Bound states of a network with twelve attractive vertices and two leads

The wires are AB, AD, BC, CE, DK, EF, EG, EH, FK, GJ, HI, IK, IL, KL, LM of length 1. Half-infinite leads start at F and M. A continuous ψ has the energy ∫ψ′² + Σαψ(vertex)², with α = −1 at A, B, C, D, F, G, H, I, J, K, L and M; α = 0 at E. Count the levels λ = −κ² below the continuum, and bound them.

Bounds on λ and κ are rounded outwards (lower ones down, upper ones up), and for the supersolution κ coth κℓ is rounded down and κ/sinh κℓ up. Percentages and factors come from the printed bounds, and are rounded up.

For given vertex values, named after the vertices, the least energy is approached with ψ linear on the wires and nearly constant on the leads:

A² + B² + C² + D² + 4E² + F² + G² + H² + 2I² + 3K² + 2L² − 2AB − 2AD − 2BC − 2CE − 2DK − 2EF − 2EG − 2EH − 2FK − 2GJ − 2HI − 2IK − 2IL − 2KL − 2LM
= (A − B − D)² + (C − B − E)² − (B + D + E)² + (D + E − K)² + (F − E − K)² + 2(E − G/2 − H/2)² + (1/2)(G − H − 2J)² − 2(J + H/2)² + (1/2)(H − 2I)² + (K − I − L)² − (I + 2L)² + 5(L − M/5)² − (1/5)M².

With four negative squares, there are exactly four negative levels.

Cutting every wire at its midpoint lowers all levels, and forcing ψ = 0 at a vertex's neighbours raises the lowest. Either way, each attractive vertex is left at the centre of a star, whose κ solves one equation.

vertex | cut star | pinned star
A, B, C, D, G, H | κ[2 tanh(κ/2)] = 1, κ ≤ 1.044 | unbound: Σ1/ℓ = 2 ≥ 1
F | κ[1 + 2 tanh(κ/2)] = 1, κ ≤ 0.624 | unbound: Σ1/ℓ = 2 ≥ 1
I, L | κ[3 tanh(κ/2)] = 1, κ ≤ 0.84 | unbound: Σ1/ℓ = 3 ≥ 1
J | κ[tanh(κ/2)] = 1, κ ≤ 1.544 | unbound: Σ1/ℓ = 1 ≥ 1
K | κ[4 tanh(κ/2)] = 1, κ ≤ 0.723 | unbound: Σ1/ℓ = 4 ≥ 1
M | κ[1 + tanh(κ/2)] = 1, κ ≤ 0.739 | unbound: Σ1/ℓ = 1 ≥ 1

So λ₁ ≥ −2.39. No pinned star binds, though the network does.

For given vertex values, the least energy plus κ²∫ψ² is a quadratic form. Its matrix Q has the diagonal α + κ×(leads) + Σκ coth κℓ and the off-diagonals −κ/sinh κℓ. At κ = 1.15, (κ coth κℓ, κ/sinh κℓ) is (1.406, 0.810) for ℓ = 1. Rounded down and applied to (4, 5, 5, 3, 6, 3, 26, 5, 3, 52, 2, 2, 2), Q gives

A: 1.812×4 − 0.810×(5 + 3) = 0.768
B: 1.812×5 − 0.810×(4 + 5) = 1.77
C: 1.812×5 − 0.810×(5 + 6) = 0.15
D: 1.812×3 − 0.810×(4 + 2) = 0.576
E: 5.624×6 − 0.810×(5 + 3 + 26 + 5) = 2.154
F: 2.962×3 − 0.810×(6 + 2) = 2.406
G: 1.812×26 − 0.810×(6 + 52) = 0.132
H: 1.812×5 − 0.810×(6 + 3) = 1.77
I: 3.218×3 − 0.810×(5 + 2 + 2) = 2.364
J: 0.406×52 − 0.810×26 = 0.052
K: 4.624×2 − 0.810×(3 + 3 + 3 + 2) = 0.338
L: 3.218×2 − 0.810×(3 + 2 + 2) = 0.766
M: 1.556×2 − 0.810×2 = 1.492

Such a positive vector with no negative row (a supersolution) makes Q positive semidefinite, so λ₁ ≥ −1.3225. In general Q has one negative pivot for each level below −κ². Take the pivots from A to M.

At κ = 1.141 they are 1.80, 1.43, 1.34, 1.31, 5.10, 2.81, 1.67, 1.65, 2.80, 0.0016, 2.76, 2.33, 1.26, and at 1.14 the negative one is K's −1.3, so −1.3019 ≤ λ₁ ≤ −1.2996.
At κ = 0.899 they are 1.51, 1.00, 0.745, 0.480, 3.42, 2.19, 1.26, 1.22, 2.13, −0.384, 1.03, 0.743, 0.120, and at 0.898 the negative ones are J's −0.39 and M's −0.034, so −0.8083 ≤ λ₂ ≤ −0.8064.
At κ = 0.661 they are 1.28, 0.608, −0.142, 7.40, 4.45, 1.75, 1.07, 1.02, 1.58, −0.724, 2.51, 1.09, 0.0045, and at 0.66 the negative ones are C's −0.15, J's −0.73 and M's −0.0016, so −0.4370 ≤ λ₃ ≤ −0.4356.
At κ = 0.126 they are 1.01, 0.026, −36.9, 1.04, 3.06, 0.812, 0.556, 0.184, −3.40, 0.365, −2.49, 7.65, 0.0013, and at 0.125 the negative ones are C's −37, I's −3.5, K's −2.5 and M's −0.00051, so −0.01588 ≤ λ₄ ≤ −0.01562.

Against those upper bounds, κ² of the deepest cut stars overstates the binding energies by at most 84%, 36%, a factor of 2.6 and a factor of 70, and the supersolution, with κ set just above the numerical ground state's, overstates the first by at most 1.8%.

With R the inverse of the zero-energy form's matrix, changing one α by −1/Rᵥᵥ makes that form singular, and a level passes through zero.

vertex | α | Rᵥᵥ | the count becomes
A | −1 | 0 | 4 for every α
B | −1 | 0 | 4 for every α
C | −1 | 3 | 5 for α < −4/3
D | −1 | 3 | 5 for α < −4/3
E | 0 | 0 | 4 for every α
F | −1 | −1 | 3 for α ≥ 0
G | −1 | 0 | 4 for every α
H | −1 | −2 | 3 for α ≥ −1/2
I | −1 | −1 | 3 for α ≥ 0
J | −1 | −1 | 3 for α ≥ 0
K | −1 | 0 | 4 for every α
L | −1 | 0 | 4 for every α
M | −1 | −5 | 3 for α ≥ −4/5